The order of levels in a three-term power-law potential in three dimensions

(a) A particle in three dimensions has H = −∇² + V with V = 9r³ + r/2 − 1/r (ħ²/2m = 1). Let E(n, ℓ) be the level with n radial nodes and angular momentum ℓ ≥ 0. Place E(1, 0) among the nodeless levels E(0, ℓ).
(b) As in (a), with V = 9r³ + r/2 − 4/r.

Bounds are rounded outwards (lower ones down, upper ones up). Percentages come from the rounded numbers as printed.

(a) Sector ℓ = 0. Here ∇²ψ = ψ″ + 2ψ′/r, with weight r². Let ξ = P exp(−∫W dr) have one node. States that vanish at ξ's node form a subspace of codimension one, on which Barta's argument works on each side, so E(1, 0) ≥ inf U with U = Hξ/ξ = V + div W − W² + (2WP′ − ∇²P)/P and div W = W′ + 2W/r. W is chosen to cancel the pole, and primes mean d/dr. Take P = r − 5/8 and W = 9r/2 − 21/16 + 1/(16r). Then
  2WP′ − ∇²P = 9r − 21/8 − 15/(8r) = (9 + 3/r)(r − 5/8)
  V + div W − W² = 9r³ − 81r²/4 + 197r/16 + 2871/256 − 443/(128r) + 15/(256r²)
  U = 9r³ − 81r²/4 + 197r/16 + 5175/256 − 59/(128r) + 15/(256r²)
  r²(U − 83/4) = 9r⁵ − 81r⁴/4 + 197r³/16 − 137r²/256 − 59r/128 + 15/256 = (r − 1/6)²[9r(r − 13/12)² + (9/4)(r − 17/18)² + 95/2304] + 107r/2304 + 47/27648 ≥ 0
so E(1, 0) ≥ 83/4 = 20.75.

Take φ = r^(3/2) e^(−5r) and the orthogonal χ = (r − 3/5)φ. Matrix elements are taken as (g, Hh) = ∫(g′h′ + Vgh). Averaging over the normalized φ², ⟨rⁿ⁺¹⟩/⟨rⁿ⟩ = (n + 6)/10, so ⟨1/r²⟩ = 5, ⟨1/r⟩ = 2, ⟨r⟩ = 3/5, ⟨r²⟩ = 21/50, ⟨r³⟩ = 42/125, ⟨r⁴⟩ = 189/625 and ⟨r⁵⟩ = 189/625. Then
  (φ, Hφ) = ⟨9r³ + r/2 + 25 − 16/r + 9/(4r²)⟩ = 378/125 + 3/10 + 25 − 32 + 45/4 = 3787/500
  (φ, Hχ) = ⟨9r⁴ − 27r³/5 + r²/2 + 247r/10 − 36 + 267/(20r) − 27/(20r²)⟩ = 1701/625 − 1134/625 + 21/100 + 741/50 − 36 + 267/10 − 27/4 = −141/1250
  (χ, Hχ) = ⟨9r⁵ − 54r⁴/5 + 187r³/50 + 122r²/5 − 2791r/50 + 809/20 − 513/(50r) + 81/(100r²)⟩ = 1701/625 − 10206/3125 + 3927/3125 + 1281/125 − 8373/250 + 809/20 − 513/25 + 81/20 = 4526/3125
  ‖χ‖² = ⟨r² − 6r/5 + 9/25⟩ = 21/50 − 18/25 + 9/25 = 3/50
The Ritz values solve (E − 3787/500)(E − 9052/375) = 6627/31250, so E(0, 0) ≤ 47569/3000 − √((24847/3000)² + 6627/31250) < 7.57 and E(1, 0) ≤ 47569/3000 + √((24847/3000)² + 6627/31250) < 24.16.

Sector ℓ = 1, where ψ = rf(r) times a harmonic and the weight is r⁴. The state f = e^(−a²r²/2) has ⟨rⁿ⁺²⟩/⟨rⁿ⟩ = (n + 5)/(2a²) and ⟨r⟩ = 8/(3√π·a), and kinetic energy 5a²/2. So ⟨H⟩ = 5a²/2 + 72/(√π·a³) + 4/(3√π·a) − 4a/(3√π), which has a minimum near a = 1.93, and a = 2 gives E(0, 1) ≤ 10 + 9/√π + 2/(3√π) − 8/(3√π) = 10 + 7/√π < 13.95.

Sector ℓ = 3, where ψ = r³f(r) times a harmonic and the weight is r⁸. Here H ≥ inf U with U = V + div W − W² and div W = W′ + 8W/r. For W = 4,
  div W = 32/r and W² = 16
  U = 9r³ + r/2 − 16 + 31/r
  r(U − 73/3) = 9r⁴ + r²/2 − 121r/3 + 31 = 9(r² − 1)² + (37/2)(r − 121/111)² + 11/666 ≥ 0
so E(0, 3) ≥ 73/3 > 24.33.

So E(0, 1) < E(1, 0) < E(0, 3), with 20.75 ≤ E(1, 0) ≤ 24.16, a width of 23% of its numerical height above E(0, 0). These bounds don't place E(0, 2). Numerically (uncertified), E(1, 0) ≈ 21.436, E(0, 0) ≈ 6.515, E(0, 1) ≈ 13.884, E(0, 2) ≈ 21.331 and E(0, 3) ≈ 29.056.

(b) Sector ℓ = 0. Here ∇²ψ = ψ″ + 2ψ′/r, with weight r². Take P = r − 1/2 and W = 4r. Then
  2WP′ − ∇²P = 8r − 2/r = (8 + 4/r)(r − 1/2)
  V + div W − W² = 9r³ − 16r² + r/2 + 12 − 4/r
  U = 9r³ − 16r² + r/2 + 20
  U − 13 = 9r³ − 16r² + r/2 + 7 = 9r(r − 7/6)² + 5(r − 47/40)² + 31/320 ≥ 0
so E(1, 0) ≥ 13.

Take φ = r e^(−5r) and the orthogonal χ = (r − 1/2)φ. Averaging over the normalized φ², ⟨rⁿ⁺¹⟩/⟨rⁿ⟩ = (n + 5)/10, so ⟨1/r²⟩ = 25/3, ⟨1/r⟩ = 5/2, ⟨r⟩ = 1/2, ⟨r²⟩ = 3/10, ⟨r³⟩ = 21/100, ⟨r⁴⟩ = 21/125 and ⟨r⁵⟩ = 189/1250. Then
  (φ, Hφ) = ⟨9r³ + r/2 + 25 − 14/r + 1/r²⟩ = 189/100 + 1/4 + 25 − 35 + 25/3 = 71/150
  (φ, Hχ) = ⟨9r⁴ − 9r³/2 + r²/2 + 99r/4 − 63/2 + 9/r − 1/(2r²)⟩ = 189/125 − 189/200 + 3/20 + 99/8 − 63/2 + 45/2 − 25/6 = −28/375
  (χ, Hχ) = ⟨9r⁵ − 9r⁴ + 11r³/4 + 49r²/2 − 391r/8 + 117/4 − 11/(2r) + 1/(4r²)⟩ = 1701/1250 − 189/125 + 231/400 + 147/20 − 391/16 + 117/4 − 55/4 + 25/12 = 1729/1875
  ‖χ‖² = ⟨r² − r + 1/4⟩ = 3/10 − 1/2 + 1/4 = 1/20
The Ritz values solve (E − 71/150)(E − 6916/375) = 3136/28125, so E(0, 0) ≤ 4729/500 − √((13477/1500)² + 3136/28125) < 0.47 and E(1, 0) ≤ 4729/500 + √((13477/1500)² + 3136/28125) < 18.45.

Sector ℓ = 1, where ψ = rf(r) times a harmonic and the weight is r⁴. The state f = e^(−a²r²/2) has ⟨rⁿ⁺²⟩/⟨rⁿ⟩ = (n + 5)/(2a²) and ⟨r⟩ = 8/(3√π·a), and kinetic energy 5a²/2. So ⟨H⟩ = 5a²/2 + 72/(√π·a³) + 4/(3√π·a) − 16a/(3√π), which has a minimum near a = 2.04, and a = 2 gives E(0, 1) ≤ 10 + 9/√π + 2/(3√π) − 32/(3√π) = 10 − 1/√π < 9.44.

Sector ℓ = 3, where ψ = r³f(r) times a harmonic and the weight is r⁸. Here H ≥ inf U with U = V + div W − W² and div W = W′ + 8W/r. For W = 4,
  div W = 32/r and W² = 16
  U = 9r³ + r/2 − 16 + 28/r
  r(U − 21) = 9r⁴ + r²/2 − 37r + 28 = (r − 1)²(9r² + 18r + 55/2) + 1/2 ≥ 0
so E(0, 3) ≥ 21.

So E(0, 1) < E(1, 0) < E(0, 3), with 13.00 ≤ E(1, 0) ≤ 18.45, a width of 33% of its numerical height above E(0, 0). These bounds don't place E(0, 2). Numerically (uncertified), E(1, 0) ≈ 15.337, E(0, 0) ≈ −0.950, E(0, 1) ≈ 9.397, E(0, 2) ≈ 17.743 and E(0, 3) ≈ 25.947.